A two-dimensional donor in a disc with a harmonic potential: local-energy bounds

In effective atomic units, H = −½∇² − 1/r + 0.00125r² acts in the 2D continuum region r < 10, with ψ = 0 at r = 10. States go as e^(imφ). Bound E, the lowest level with m = −3, from both sides. Levels are counted within that sector.

Bounds, including intermediate ones, are rounded outwards (lower ones down, upper ones up). Gaps and shortfalls come from the printed numbers.

The term 0.00125r² is at least 0. Removing the wall at r = 10 lowers every level, to the Coulomb level n = 3 + 1/2 = 7/2, so E ≥ −1²/(2·3.5²) ≥ −0.04082. A share 0.45 of the kinetic energy holds −1/r above its level n = 7/2, −(2/49)/0.45. The other 0.55 sees the empty cavity, whose lowest level exceeds 0.2035, so E ≥ 0.55·0.2035 − (2/49)/0.45 ≥ 0.02122. The tangent 1/r ≤ (5/2)/r² + 1/10 turns the empty cavity's Bessel order 3 into 2. That function's first positive zero exceeds 5.135, so E ≥ 5.135²/200 − 1/10 ≥ 0.03184.

Put r = 10x and write the radial function as r³ f(x). On 0 < x < 1,
  Hf = [−x f″ − 7f′ − (20 − 25x³)f]/(200x).
The boundary condition is f(1) = 0. If f > 0 inside, E lies between the extremes of the local energy e = Hf/f (Barta). For e to stay finite, f needs f′(0) = −(20/7)f(0) (the cusp) and f″(1) = −7f′(1).

For f = a₀ + a₁x + a₂x² + a₃x³ that means 20a₀ + 7a₁ = 0, a₀ + a₁ + a₂ + a₃ = 0 and 7a₁ + 16a₂ + 27a₃ = 0, so f = 77 − 220x + 211x² − 68x³ = (1 − x)(77 − 143x + 68x²). Then e = (1024 − 1360x + 1925x² − 3575x³ + 1700x⁴)/(15400 − 28600x + 13600x²), which is least at x = 1 and greatest near x = 0.58, so −0.715 ≤ E ≤ 0.112.

Degree 4 allows:
  f = (1 − x)(28 − 52x + 33x² − 7x³) = 28 − 80x + 85x² − 40x³ + 7x⁴,
  f′ = −80 + 170x − 120x² + 28x³,
  f″ = 170 − 240x + 84x²,
  200x·Hf = 240x − 620x² + 1220x³ − 2140x⁴ + 2125x⁵ − 1000x⁶ + 175x⁷,
  e = (48 − 76x + 168x² − 260x³ + 165x⁴ − 35x⁵)/(1120 − 2080x + 1320x² − 280x³).
Expand both polynomials in x^j(1 − x)^(5 − j):
j | numerator | denominator | ratio
0 | 48 | 1120 | 0.0429
1 | 164 | 3520 | 0.0466
2 | 344 | 4200 | 0.0819
3 | 268 | 2400 | 0.1117
4 | 85 | 680 | 0.1250
5 | 10 | 80 | 0.1250
The denominators are positive, so f has no other zero and e is a weighted mean of the ratios. Rows 0 and 4, rounded outwards, prove 0.0428 ≤ E ≤ 0.1250.

Degree 6 does better:
  f = (1 − x)(77 − 143x + 42x² + 87x³ − 79x⁴ + 20x⁵) = 77 − 220x + 185x² + 45x³ − 166x⁴ + 99x⁵ − 20x⁶,
  f′ = −220 + 370x + 135x² − 664x³ + 495x⁴ − 120x⁵,
  f″ = 370 + 270x − 1992x² + 1980x³ − 600x⁴,
  200x·Hf = 1440x − 4915x² + 7665x³ − 7625x⁴ + 4085x⁵ + 1525x⁶ − 4150x⁷ + 2475x⁸ − 500x⁹,
  e = (288 − 695x + 838x² − 687x³ + 130x⁴ + 435x⁵ − 395x⁶ + 100x⁷)/(3080 − 5720x + 1680x² + 3480x³ − 3160x⁴ + 800x⁵).
Expand both polynomials in x^j(1 − x)^(7 − j):
j | numerator | denominator | ratio
0 | 288 | 3080 | 0.0935
1 | 1321 | 15840 | 0.0834
2 | 2716 | 32040 | 0.0848
3 | 3158 | 33880 | 0.0932
4 | 1942 | 20960 | 0.0927
5 | 706 | 7880 | 0.0896
6 | 153 | 1680 | 0.0911
7 | 14 | 160 | 0.0875
Rows 1 and 0, rounded outwards, prove 0.0833 ≤ E ≤ 0.0936. Subdivision sharpens that to 0.0871 ≤ E ≤ 0.0936, with e least near x = 0.28.

The next level in the sector is Δ ≈ 0.235 higher. Polynomials fitted to flatten e about a numerical solution's energy, checked exactly, give:
degree | lower | upper | gap/Δ | seconds
5 | 0.075 | 0.103 | 0.12 | 0.008
7 | 0.0888 | 0.0906 | 0.0077 | 0.01
9 | 0.089748 | 0.089809 | 2.6e-4 | 0.02
11 | 0.0897778 | 0.0897796 | 7.7e-6 | 0.02
14 | 0.0897786914 | 0.0897786991 | 3.3e-8 | 0.03

At E ≈ 0.08978 the eigenfunction's series begins 1 − 2.86x + 2.45x² + 0.0859x³ − 0.517x⁴ − 1.14x⁵, and f/77 begins 1 − 2.86x + 2.40x² + 0.584x³ − 2.16x⁴ + 1.29x⁵. The printed f of degree 6 has ⟨r⟩ ≈ 5.990, against 5.979 for the eigenfunction (both uncertified). Its bounds are 0.028 Δ apart, while its mean energy is only 1.8e-5 Δ above E (from unrounded values). The comparison bounds fall short of the best upper bound by 0.56 Δ (free atom), 0.29 Δ (shared kinetic energy) and 0.25 Δ (inverse-square tangent).

Local-energy bounds on the lowest level at four values of m:
m | lower | upper
0 | −1.99954 | −1.99953
1 | −0.20911 | −0.20910
2 | −0.02182 | −0.02181
3 | 0.08977 | 0.08978
So E lies above the lowest levels of m = 0, 1 and 2.